How much charge puts NeH¹⁰⁺'s 2pπ level at −12.5?

An electron in ℝ³ has H = −½Δ − λ(10/r_A + 1/r_B) in atomic units, with A and B fixed 0.8 apart. 2pπ is the lowest level with axial angular momentum 1. We enclose the coupling λ at which its energy is −12.5.

Bounds are rounded outwards (lower ones down, upper ones up), and the denominator ⟨P·WP⟩ is rounded down. Gaps come from the printed bounds.

Put ξ = (r_A+r_B)/0.8, η = (r_B−r_A)/0.8 and ψ = (x+iy)e^(−2ξ)P(ξ,η), with AB along z. Times 2r_Ar_B, the equation becomes LP = λWP, with W = 8.8ξ + 7.2η ≥ 1.6 and
LP = −(ξ²−1)(P_ξξ − 4P_ξ) − 4ξ(P_ξ − 2P) − (1−η²)(P_ηη − 4P) + 4ηP_η.
L is symmetric for the weight [(ξ²−1)(1−η²)]e^(−4ξ), under which ξ and η are independent, with ⟨ξ⟩ = 31/20, ⟨ξ²⟩ = 51/20, ⟨η²⟩ = 1/5, ⟨η⁴⟩ = 3/35, ⟨η⁶⟩ = 1/21, ⟨η⁸⟩ = 1/33, ⟨η¹⁰⟩ = 3/143 and ⟨η¹²⟩ = 1/65.

λ is the lowest eigenvalue of this problem, and Temple's bound needs a floor ρ under the second. The values of 1/λ are the eigenvalues of the attraction relative to −½Δ + 12.5. For one charge Z they are (1/5)Z times 1/2 (once), 1/3, 1/4, …, from hydrogen's levels at m = 1. By Weyl's inequality, the sum's second is at most A's second plus B's first. So 1/λ₂ ≤ (2)(1/3) + (1/5)(1/2), and ρ = 30/23 will do. Adding the two top ones already gives λ ≥ 10/11.

L acts as
L(1) = 4 + 8ξ − 4η²,
L(η) = 8η + 8ξη − 4η³,
L(η²) = −2 + 14η² + 8ξη² − 4η⁴,
L(η³) = −6η + 22η³ + 8ξη³ − 4η⁵,
L(η⁴) = −12η² + 32η⁴ + 8ξη⁴ − 4η⁶,
so P = 5 + 9η + 9η² + 6η³ + 2η⁴ has LP = 2 + 40ξ + 36η + 72ξη + 82η² + 72ξη² + 96η³ + 48ξη³ + 28η⁴ + 16ξη⁴ − 24η⁵ − 8η⁶ and WP = 44ξ + 36η + 79.2ξη + 64.8η² + 79.2ξη² + 64.8η³ + 52.8ξη³ + 43.2η⁴ + 17.6ξη⁴ + 14.4η⁵.
Then ⟨P·LP⟩/⟨P·WP⟩ ≈ 1358.669/1421.471, the mean, is between 0.95581 and 0.95582, so λ ≤ 0.95582. The residual f = LP − 0.96WP is
2 − 2.24ξ + 1.44η − 4.032ξη + 19.792η² − 4.032ξη² + 33.792η³ − 2.688ξη³ − 13.472η⁴ − 0.896ξη⁴ − 37.824η⁵ − 8η⁶.
Averaged over η, f² is about 33.779 − 44.863ξ + 16.190ξ², and its exact coefficients give ⟨f²⟩ ≤ 5.53. The variance is at most ⟨f²/W⟩/⟨P·WP⟩, and W ≥ 1.6 puts that under 5.53/(1.6×1421.471) ≤ 0.00244. Temple's bound, mean − variance/(ρ − mean), is λ ≥ 0.95581 − 0.00244/(30/23 − 0.95582) ≥ 0.9488.

Goerisch's device recovers what W ≥ 1.6 wastes: for any polynomial w, ⟨f²/W⟩ ≤ 2⟨fw⟩ − ⟨Ww²⟩ + ⟨(f−Ww)²⟩/1.6. From 3.46 at w = 0, the best w of degrees (0,1) in ξ and η gives 2.95 (λ ≥ 0.94985), (1,2) gives 1.92 (λ ≥ 0.95193), (1,4) gives 0.577 (λ ≥ 0.95464), (2,6) gives 0.295 (λ ≥ 0.95521) and (4,8) gives 0.286 (λ ≥ 0.95523).

At w = 0, dropping any term but the 5 from 5 + 9η + 9η² + 6η³ + 2η⁴ leaves only λ ≤ 1.07 without 9η, only λ ≤ 1.01 without 9η², [0.617, 0.968] without 6η³ and [0.917, 0.957] without 2η⁴.

Lehmann's method maximizes Temple's bound over all P of given degrees in ξ and η, still with ρ = 30/23. The small w has the same degrees as P, and the large w, which the gap refers to, one more in ξ and two more in η. Each row raises whichever degree turns out to help more.
degrees | λ ≥ (small w) | λ ≥ (large w) | λ ≤ | gap/λ | time
(0,0) | none | 0.509 | 1.144 | 66% | 1 ms
(0,1) | 0.630 | 0.914 | 0.996 | 8.6% | 1 ms
(0,2) | 0.907 | 0.946 | 0.962 | 1.7% | 3 ms
(0,3) | 0.9456 | 0.9536 | 0.9563 | 0.28% | 4 ms
(0,4) | 0.95253 | 0.95521 | 0.95578 | 0.060% | 6 ms
(1,4) | 0.95501 | 0.95543 | 0.95564 | 0.022% | 20 ms
(1,5) | 0.955468 | 0.955582 | 0.955612 | 0.0031% | 20 ms
(2,5) | 0.955568 | 0.955597 | 0.955609 | 0.0013% | 50 ms
(2,6) | 0.9555975 | 0.9556057 | 0.9556078 | 0.00022% | 70 ms

By scaling, charges 10 and 1 at the distance 0.8λ have the energy (−12.5)/λ². By the virial theorem, distance times energy falls as they part, so NeH¹⁰⁺ at 0.8 has 2pπ below (−12.5)/0.955608 ≤ −13.08.